Inner projections for two electrons on a sphere, with screened Coulomb repulsion

Two electrons on the surface of a sphere in ℝ³ have H = −½(∇₁² + ∇₂²) + V, with V = 20/(0.25r + r³) along the chord r, for unit radius. E is the lowest level of symmetry ³D°, whose states are functions of r times (x₁y₂ − x₂y₁)(z₁ + z₂) + (x₁z₂ − x₂z₁)(y₁ + y₂).

Bounds are rounded outwards (lower ones down, upper ones up). Gaps come from the printed numbers.

Write the state as f(r) times the free state with orbital momenta 1 and 2. On f, H = 4 + K + V, and means ⟨…⟩ have the weight r³(4 − r²)² on [0, 2]. Here Krᵏ = ¼k(k + 8) rᵏ − k(k + 2) rᵏ⁻², so Kr = −3/r + (9/4)r and Kr² = −8 + 5r². Its levels are 0, 5, 12, 21, … ⟨Krᵏ⟩ = 0 and ⟨r⟩ = 128/105 give ⟨r⁻¹⟩ = 32/35, ⟨r²⟩ = 8/5, ⟨r³⟩ = 512/231, ⟨r⁴⟩ = 16/5, ⟨r⁵⟩ = 2048/429, ⟨r⁶⟩ = 256/35 and ⟨r⁷⟩ = 8192/715.

Schwarz's inequality gives V ≥ |g⟩⟨g|/⟨g²/V⟩ for any g. Choosing g = (K − ε)f makes this weaker repulsion solvable: it lifts as many of K's levels above ε as the quadratic form G = ⟨fg⟩ + ⟨g²/V⟩ has negative directions. Try f = 1 + (80/3)r, with Kf = −80/r + 60r and 1/V = (0.25r + r³)/20:
⟨f²⟩ = ⟨1 + (160/3)r + (6400/9)r²⟩ = 1 + 4096/63 + 10240/9 = 75839/63
⟨f Kf⟩ = ⟨−80/r − 6400/3 + 60r + 1600r²⟩ = −512/7 − 6400/3 + 512/7 + 2560 = 1280/3
⟨(0.25r + r³)f²⟩ = ⟨(1/4)r + (40/3)r² + (1609/9)r³ + (160/3)r⁴ + (6400/9)r⁵⟩ = 32/105 + 64/3 + 823808/2079 + 512/3 + 13107200/3861 = 538286624/135135
⟨(0.25r + r³)f Kf⟩ = ⟨−20 − (1600/3)r − 65r² − (5200/3)r³ + 60r⁴ + 1600r⁵⟩ = 28956932/9009
⟨(0.25r + r³)(Kf)²⟩ = ⟨1600/r + 4000r − 8700r³ + 3600r⁵⟩ = 10240/7 + 102400/21 − 1484800/77 + 2457600/143 = 12738560/3003.
So G ≈ 638.76 − 1525.2ε + 199.17ε², negative from 0.445 to 7.213. K's next level is 5, so this proves only E − 4 ≥ 5.

At ε = 6.991, two levels must be lifted:
f = 1 + 0.311r − 0.657r²
g = −0.933/r − 1.735 − 1.474451r + 1.308087r²
⟨fg⟩ ≈ −1.104
⟨g²/V⟩ ≈ 0.4576;
f = 1 − 3.84r + 3.6r²
g = 11.52/r − 35.791 + 18.20544r − 7.1676r²
⟨fg⟩ ≈ −34.98222
⟨g²/V⟩ ≈ 34.98054.
G ≈ [[−0.6464, −0.000484], [−0.000484, −0.00168]] is negative definite, so E − 4 ≥ 6.991. Bazley's projection on 1, 2, 4, 8 and 16 of K's eigenfunctions gives 5.000, 6.928, 7.01161, 7.01225407 and 7.012254167.

Building f from the first n of 1, r, r², …, with Rayleigh–Ritz in the same, encloses E − 4. Gaps are relative to V's shift of this level, about 7.01.
n | lower | upper | gap | time
2 | 6.50 | 7.96 | 21% | 50 ms
3 | 6.991 | 7.046 | 0.78% | 10 ms
4 | 7.01194 | 7.01248 | 0.0077% | 20 ms
6 | 7.0122492 | 7.0122581 | 0.00013% | 20 ms
8 | 7.012254108 | 7.012254179 | 1.0×10⁻⁶% | 40 ms
So, with Bazley's lower bound, 11.012254167 ≤ E ≤ 11.012254179.